Temple and Lehmann bounds for the Cornell potential for charmonium in the d wave

In the continuum in three dimensions, H = −0.625∇² + V(r), in GeV and GeV⁻¹, for two quarks of mass 1.6, with V(r) = −0.6/r + 0.15r. Bound the lowest level E with ℓ = 2, using N-term polynomials in r times r³ e^(−0.8r) or in r² times r³ e^(−0.09r²) as reduced radial functions. Errors are relative to the kinetic energy.

Bounds are rounded outwards (lower ones down, upper ones up), and Temple's parameter ρ is rounded down. Errors and the gap come from the printed numbers.

Temple's bound, E ≥ ⟨H⟩ − σ²/(ρ − ⟨H⟩) with σ² = ⟨H²⟩ − ⟨H⟩², follows from (H − E)(H − ρ) ≥ 0. It needs a ρ above ⟨H⟩ and no higher than the rest of this sector's spectrum. Interval arithmetic shows V + 3.75/r² ≥ 2.11982 + 0.03177838125/sinh²(0.11r) − 1.934109375 sech²(0.11r). That Pöschl–Teller potential, a constant plus 0.625[α²s(s − 1)/sinh²(αr) − α²b(b + 1) sech²(αr)] with α = 0.11, s = 2.61 and b = 15.5, adds 0.625[−α²(b − s − 2n)²] to that constant for n nodes. It therefore has its second level at 2.11982 + 0.625[−(0.11·10.89)²] ≈ 1.2230, so take ρ = 1.22. For reference, node counting gives 0.8750142 < E < 0.8750143, with a kinetic energy near 0.396. The tables give the N-term Ritz upper bound, that state's variance and Temple bound, and Lehmann's lower bound. Brackets give errors from the middle of the node count's interval.

For u = r³ e^(−0.8r), Hu/u = 2.4/r − 0.4 + 0.15r. ⟨1/r⟩ = 4/15 ≈ 0.2666667 and ⟨r⟩ = 35/8 = 4.375, so ⟨H⟩ ≈ 0.896250. The square is 5.76/r² − 1.92/r + 0.88 − 0.12r + 0.0225r², so ⟨H²⟩ ≈ 0.4915200 − 0.5120000 + 0.8800000 − 0.5250000 + 0.4921875 ≈ 0.8267075 and σ² ≈ 0.023443. Temple subtracts 0.023443/0.32375 ≈ 0.07241.
With u normalized and ru added, the matrices of 1, H and H² are S ≈ [[1, 4.375], [4.375, 21.875]], H ≈ [[0.89625, 3.93125], [3.93125, 20.832]] and G ≈ [[0.826708, 3.5753], [3.5753, 20.4885]]. From the unrounded entries, Ritz's equation is λ² − 2.20857λ + 1.17613 ≈ 0. Lehmann's bound, the best Temple bound in the span, is the root below ρ of det(G − ρH − λ(H − ρS)), here λ² − 3.38271λ + 2.15552 ≈ 0.
N | Ritz | its σ² | its Temple bound | Lehmann
1 | 0.8963 (5.4%) | 0.02344 | 0.823 (13%) | 0.823 (13%)
2 | 0.8962 (5.3%) | 0.0246 | 0.820 (14%) | 0.851 (6.1%)
3 | 0.87855 (0.89%) | 0.00334 | 0.8687 (1.6%) | 0.8724 (0.66%)
4 | 0.87567 (0.17%) | 0.00208 | 0.8696 (1.4%) | 0.8726 (0.61%)
6 | 0.875099 (0.021%) | 0.000150 | 0.87466 (0.089%) | 0.87485 (0.041%)
8 | 0.875027 (0.0032%) | 0.0000567 | 0.87486 (0.039%) | 0.874947 (0.017%)
At N = 8 (60 ms), the Ritz state's innermost 1% of probability carries 68% of σ², and its outermost 1% carries 14%. The node count's ρ = 1.232 would take Lehmann's bound to 0.875004 (0.0026%).

For u = r³ e^(−0.09r²), Hu/u = −0.6/r + 0.7875 + 0.15r − 0.02025r². ⟨1/r⟩ = 0.32√2/√π ≈ 0.255323059, ⟨r⟩ = 16√2/(3√π) ≈ 4.25538432 and ⟨r²⟩ = 175/9 ≈ 19.4444444, so ⟨H⟩ ≈ 0.87886381. The square is 0.36/r² − 0.945/r + 0.44015625 + 0.26055r − 0.00939375r² − 0.006075r³ + 0.0004100625r⁴, so ⟨H²⟩ ≈ 0.025920000 − 0.241280291 + 0.440156250 + 1.108740386 − 0.182656250 − 0.574476884 + 0.199335938 ≈ 0.77573915 and σ² ≈ 0.00333755. Temple subtracts 0.00333755/0.341136 ≈ 0.009784.
Adding r²u gives S ≈ [[1, 19.4444], [19.4444, 486.111]], H ≈ [[0.878864, 17.1001], [17.1001, 467.921]] and G ≈ [[0.775739, 15.1077], [15.1077, 464.505]]. From the unrounded entries, Ritz's equation is λ² − 2.130450λ + 1.099973 ≈ 0. Lehmann's is λ² − 2.43253λ + 1.35877 ≈ 0.
N | Ritz | its σ² | its Temple bound | Lehmann
1 | 0.87887 (0.97%) | 0.00334 | 0.8690 (1.5%) | 0.8690 (1.5%)
2 | 0.87887 (0.97%) | 0.00334 | 0.8690 (1.5%) | 0.8690 (1.5%)
3 | 0.87556 (0.14%) | 0.000926 | 0.8728 (0.56%) | 0.8736 (0.36%)
4 | 0.87536 (0.087%) | 0.000676 | 0.8733 (0.43%) | 0.8736 (0.36%)
6 | 0.875095 (0.020%) | 0.000255 | 0.87435 (0.17%) | 0.87444 (0.15%)
8 | 0.875044 (0.0075%) | 0.000127 | 0.87467 (0.087%) | 0.87470 (0.079%)
At N = 8 (70 ms), the Ritz state's innermost 1% of probability carries 65% of σ², and its outermost 1% carries 6%.

With ρ = 1.22, the tables give at best 0.874947 ≤ E ≤ 0.875027, a gap of 0.020%.